Ground-state bootstrap of a Fermi–Pasta–Ulam–Tsingou chain with fixed ends

On the whole of ℝ³, with ħ = 1, H = ½(p_x² + p_y² + p_z²) + V and
  V = −[x² + (y − x)² + (z − y)² + z²] + [x⁴ + (y − x)⁴ + (z − y)⁴ + z⁴] + 3(x² + y² + z²).
Bound the ground energy E₀ on both sides.

Bounds, including derived ones, are rounded outwards (lower ones down, upper ones up). Widths and growth factors come from the printed numbers, and keep two significant digits.

Expanded, V = 2x⁴ − 4x³y + 6x²y² − 4xy³ + 2y⁴ − 4y³z + 6y²z² − 4yz³ + 2z⁴ + x² + 2xy + y² + 2yz + z². The ground state is invariant under (x, y, z) → (−x, −y, −z) and (x, z) → (z, x). The partial derivatives of V are
  V_x = 8x³ − 12x²y + 12xy² − 4y³ + 2x + 2y
  V_y = −4x³ + 12x²y − 12xy² + 8y³ − 12y²z + 12yz² − 4z³ + 2x + 2y + 2z
  V_z = −4y³ + 12y²z − 12yz² + 8z³ + 2y + 2z
Stationarity, ⟨[H, O]⟩ = 0, gives
  O = xp_x: ⟨p_x²⟩ = 8⟨x⁴⟩ − 12⟨x³y⟩ + 12⟨x²y²⟩ − 4⟨xy³⟩ + 2⟨x²⟩ + 2⟨xy⟩
  O = yp_y: ⟨p_y²⟩ = −4⟨x³y⟩ + 12⟨x²y²⟩ − 12⟨xy³⟩ + 8⟨y⁴⟩ − 12⟨y³z⟩ + 12⟨y²z²⟩ − 4⟨yz³⟩ + 2⟨xy⟩ + 2⟨y²⟩ + 2⟨yz⟩
  O = xp_y − yp_x: −4⟨x⁴⟩ + 4⟨x³y⟩ − 4⟨xy³⟩ − 12⟨xy²z⟩ + 12⟨xyz²⟩ − 4⟨xz³⟩ + 4⟨y⁴⟩ + 2⟨x²⟩ + 2⟨xz⟩ − 2⟨y²⟩ = 0
  O = yp_z − zp_y: 4⟨x³z⟩ − 12⟨x²yz⟩ + 12⟨xy²z⟩ − 4⟨y⁴⟩ + 4⟨y³z⟩ − 4⟨yz³⟩ + 4⟨z⁴⟩ − 2⟨xz⟩ + 2⟨y²⟩ − 2⟨z²⟩ = 0
So E₀ = ⟨ε⟩, with ε = 6x⁴ − 12x³y + 18x²y² − 12xy³ + 6y⁴ − 12y³z + 18y²z² − 12yz³ + 6z⁴ + 2x² + 4xy + 2y² + 4yz + 2z².

Every state has ⟨O†O⟩ ≥ 0, and the ground state also has ⟨O†[H, O]⟩ ≥ 0, as O cannot lower its energy. For O = ∂_x + W, with a polynomial W, these are ⟨P⟩ ≥ 0 and ⟨N⟩ ≥ 0, where
  P = xV_x + W² − W_x, N = ½V_xx − 2WV_x + 0.5|∇W|², and likewise in the other variables.

From below:
  O = ∂_x + 2.2x: P₁ = 8x⁴ − 12x³y + 12x²y² − 4xy³ + 6.84x² + 2xy − 2.2
  O = ∂_y + 2.4y: P₂ = −4x³y + 12x²y² − 12xy³ + 8y⁴ − 12y³z + 12y²z² − 4yz³ + 2xy + 7.76y² + 2yz − 2.4
  O = ∂_z + 2.2z: P₃ = −4y³z + 12y²z² − 12yz³ + 8z⁴ + 2yz + 6.84z² − 2.2
  ε − 0.5P₁ − 0.5P₂ − 0.5P₃ = 2x⁴ − 4x³y + 6x²y² − 4xy³ + 2y⁴ − 4y³z + 6y²z² − 4yz³ + 2z⁴ − 1.42x² + 2xy − 1.88y² + 2yz − 1.42z² + 3.4
This equals 2.8 + vᵀGv, where the positive pivots of G's Gaussian elimination show that it is a sum of squares:
  v = (z², yz, y², xy, x², 1), G = [2, −2, 0.9, 0, 0, −0.71; −2, 4.2, −2, 0, 0, 1; 0.9, −2, 2, −2, 0.9, −0.94; 0, 0, −2, 4.2, −2, 1; 0, 0, 0.9, −2, 2, −0.71; −0.71, 1, −0.94, 1, −0.71, 0.6], pivots ≈ 2.0, 2.2, 1.0, 0.37, 1.0, 0.018
Hence E₀ ≥ 2.8.

From above:
  O = ∂_x + 3.6x − 0.1y + 0.1z: N₄ = −57.6x⁴ + 88x³y − 1.6x³z − 88.8x²y² + 2.4x²yz + 31.2xy³ − 2.4xy²z − 0.8y⁴ + 0.8y³z − 2.4x² − 26xy − 0.4xz + 6.4y² − 0.4yz + 7.49
  O = ∂_y − 0.1x + 4y − 0.1z: N₅ = −0.8x⁴ + 34.4x³y − 0.8x³z − 98.4x²y² + 2.4x²yz + 97.6xy³ − 4.8xy²z + 2.4xyz² − 0.8xz³ − 64y⁴ + 97.6y³z − 98.4y²z² + 34.4yz³ − 0.8z⁴ + 6.4x² − 27.6xy + 0.8xz − 4y² − 27.6yz + 6.4z² + 9.01
  O = ∂_z + 0.1x − 0.1y + 3.6z: N₆ = 0.8xy³ − 2.4xy²z + 2.4xyz² − 1.6xz³ − 0.8y⁴ + 31.2y³z − 88.8y²z² + 88yz³ − 57.6z⁴ − 0.4xy − 0.4xz + 6.4y² − 26yz − 2.4z² + 7.49
  −ε − 0.15N₄ − 0.13N₅ − 0.15N₆ = 2.744x⁴ − 5.672x³y + 0.344x³z + 8.112x²y² − 0.672x²yz − 5.488xy³ + 1.344xy²z − 0.672xyz² + 0.344xz³ + 2.56y⁴ − 5.488y³z + 8.112y²z² − 5.672yz³ + 2.744z⁴ − 2.472x² + 3.548xy + 0.016xz − 3.4y² + 3.548yz − 2.472z² − 3.4183
This equals −4.86 + vᵀGv:
  v = (z², yz, y², xz, xy, x², 1), G = [2.744, −2.836, 1.44, 0.172, −0.32, −0.29, −1.236; −2.836, 5.232, −2.744, −0.016, 0.8, −0.32, 1.774; 1.44, −2.744, 2.56, −0.128, −2.744, 1.44, −1.7; 0.172, −0.016, −0.128, 0.58, −0.016, 0.172, 0.008; −0.32, 0.8, −2.744, −0.016, 5.232, −2.836, 1.774; −0.29, −0.32, 1.44, 0.172, −2.836, 2.744, −1.236; −1.236, 1.774, −1.7, 0.008, 1.774, −1.236, 1.4417], pivots ≈ 2.7, 2.3, 1.1, 0.54, 0.13, 0.84, 0.043
Hence E₀ ≤ 4.86.

Give weight 1 to x, y and z and weight 2 to each momentum. Both conditions, for all O up to a total weight, and stationarity, for products of two such O, form a semidefinite program in the moments. Its least and greatest ⟨H⟩ bound E₀, and its duals are checked exactly. The width between the bounds is relative to the zero-point energy, E₀ − min V ≈ 3.52.

constraints | free moments | lower | upper | width | seconds
⟨V⟩ with position moments only | 13 | −0.0099 | none | — | 0.02
weight 2, without ⟨O†[H, O]⟩ ≥ 0 | 12 | 2.86 | none | — | 0.02
weight 2 (13 operators) | 12 | 2.86 | 4.54 | 0.48 | 0.05
weight 3 (32 operators) | 32 | 3.5032 | 3.566 | 0.018 | 0.1
weight 4 (71 operators) | 65 | 3.507838 | 3.50863 | 2.3×10⁻⁴ | 0.7
weight 5 (140 operators) | 129 | 3.50785985 | 3.50786090 | 3.0×10⁻⁷ | 7

Trial states give E₀ ≤ 3.561 (Hartree product) and E₀ ≤ 3.50785992 (24 oscillator states a variable). The bootstrap's upper bound passes the first at weight 4.

With constraints left out at weight 4, each bound's distance from the opposite end of the best interval, [3.50785985, 3.50785992], grows by the factor in brackets:

restriction | lower | upper
momenta appear in no product | 3.495 (×590) | 4.33 (×1100)
no product of two momenta | 3.50765 (×9.6) | 3.50868 (×1.1)
no O above weight 2 mixes three variables | 3.507829 (×1.4) | 3.50875 (×1.2)
⟨O†[H, O]⟩ ≥ 0 only to weight 3, stationarity kept | 3.5032 (×210) | 3.566 (×75)
no O of weight 4 acts on y | 3.50711 (×34) | 3.538 (×39)

The same constraints bound other means. The further columns are uncertified.

mean of | certified at weight 4 | a loose optimum at weight 2, without ⟨O†[H, O]⟩ ≥ 0 | Hartree product state
x² | [0.18436, 0.18452] | 0.2299 | 0.18
y² | [0.17054, 0.17076] | 0.21 | 0.16
xy | [0.01593, 0.01608] | −0.0018 | 0 within 10⁻⁴
xz | [0.00242, 0.00253] | 0.0034 | 0 within 10⁻⁴
x⁴ | [0.09672, 0.09681] | 0.06054 | 0.089
p_x² | [1.38271, 1.38309] | 1.09 | 1.41

The loose optimum has ⟨x⁴⟩/⟨x²⟩² = 1.15, while the true ratio is in [2.840, 2.849]. The covariance of x and y is in [0.01593, 0.01608], so they are correlated. The harmonic approximation min V + ½Σω, with min V ≈ −0.0099 and ω ≈ 1.28, 1.73, 2.24, gives 2.6151, which is provably too low.